Chiral XY chain with a biquadratic coupling in the potential (1 − cos x) + 0.4(1 − cos 2x)

An infinite classical chain has planar spins at angles xᵢ, and H = Σ [W(xᵢ₊₁ − xᵢ) + V(xᵢ)], with W(d) = 1 − cos(d − a) + 0.2(1 − cos 2d) and V(x) = (1 − cos x) + 0.4(1 − cos 2x). Bound the least energy per site, E₀, over all configurations and mean twists, for a = 45°, 60°, 100°, 120°, 140° and 165°.

Bounds are rounded outwards (lower ones down, upper ones up) after allowing for numerical error, so even a round value can move by one in the last place. Gaps come from the printed bounds.

Give the link from x to y the energy W(y − x) + (V(x) + V(y))/2 + u(y) − u(x). For any bounded u the last two terms telescope, so the cheapest link bounds E₀ from below. The symmetry (x, y) → (−y, −x) allows an odd u, so take u = Σ bₘ sin mx, with m = 1 to n. A linear program chooses the bₘ, and interval arithmetic on a refined grid, with a bound on the curvature between its points, proves each minimum. By periodicity only |y − x − a| ≤ π matters.

For a = 45°, the trial state, from a search of periodic ones, has every x = 0°. It gives E₀ ≤ 0.29290, while states with mean steps of 51.4° and 60° lie 210% and 245% higher (such comparisons use unrounded energies, and omit rivals with periods over 7 sites, which can lie closer or slightly lower). With u = 0 a cheapest link runs from about −9° to 9°, and changes sin x by 0.31, which a chain cannot do on average. Percentages are relative to the upper bound.

n | bₘ | lower bound | gap
0 | – | 0.179 | 39%
1 | 0.7 | 0.29288 | 0.0068%

For a = 60°, the trial state has every x = 0°. It gives E₀ ≤ 0.50001, while states with mean steps of 51.4° and 60° lie 92% and 108% higher. With u = 0 a cheapest link runs from about −12° to 12°, and changes sin x by 0.42.

n | bₘ | lower bound | gap
0 | – | 0.313 | 37%
1 | 0.87 | 0.49999 | 0.0040%

For a = 100°, the trial state has every x = 0°. It gives E₀ ≤ 1.17365, while states with mean steps of 51.4° and 60° lie 4.4% and 5.1% higher. With u = 0 a cheapest link runs from about −21° to 21°, and changes sin x by 0.72.

n | bₘ | lower bound | gap
0 | – | 0.818 | 30%
1 | 0.66 | 1.1338 | 3.4%
2 | 0.531, 0.172 | 1.16860 | 0.43%
3 | 0.42, 0.17, 0.07 | 1.17356 | 0.0077%

For a = 120°, the trial state takes x = 21.7°, 180°, 338.3° and repeats 360° further on, a mean step of 120°. It gives E₀ ≤ 1.28580, while states with mean steps of 102.9° and 90° lie 1.7% and 2.9% higher. With u = 0 a cheapest link runs from about −26° to 26°, and changes sin x by 0.88.

n | bₘ | lower bound | gap
0 | – | 1.128 | 12%
1 | 0.196 | 1.27930 | 0.51%
2 | 0.246, −0.023 | 1.28350 | 0.18%

For a = 140°, the trial state takes x = 0°, 180° and repeats 360° further on, a mean step of 180°. It gives E₀ ≤ 1.23396, while states with mean steps of 154.3° and 144° lie 0.73% and 1.2% higher. With u = 0 a cheapest link runs from about 3° to 163°, and changes sin x by 0.24.

n | bₘ | lower bound | gap
0 | – | 1.121 | 9.2%
1 | 0.08 | 1.130 | 8.4%
2 | 0.09, −0.18 | 1.2091 | 2.0%
3 | 0.282, −0.212, −0.077 | 1.2207 | 1.1%
5 | not listed | 1.23247 | 0.12%

For a = 165°, the trial state takes x = 0°, 180° and repeats 360° further on, a mean step of 180°. It gives E₀ ≤ 1.03408, while states with mean steps of 154.3° and 144° lie 12% and 16% higher. With u = 0 a cheapest link runs from about 1° to 174°, and changes sin x by 0.087.

n | bₘ | lower bound | gap
0 | – | 1.0174 | 1.6%
1 | 0.03 | 1.0186 | 1.5%
2 | 0, −0.13 | 1.03407 | 0.00097%

The lower bounds took 4 s.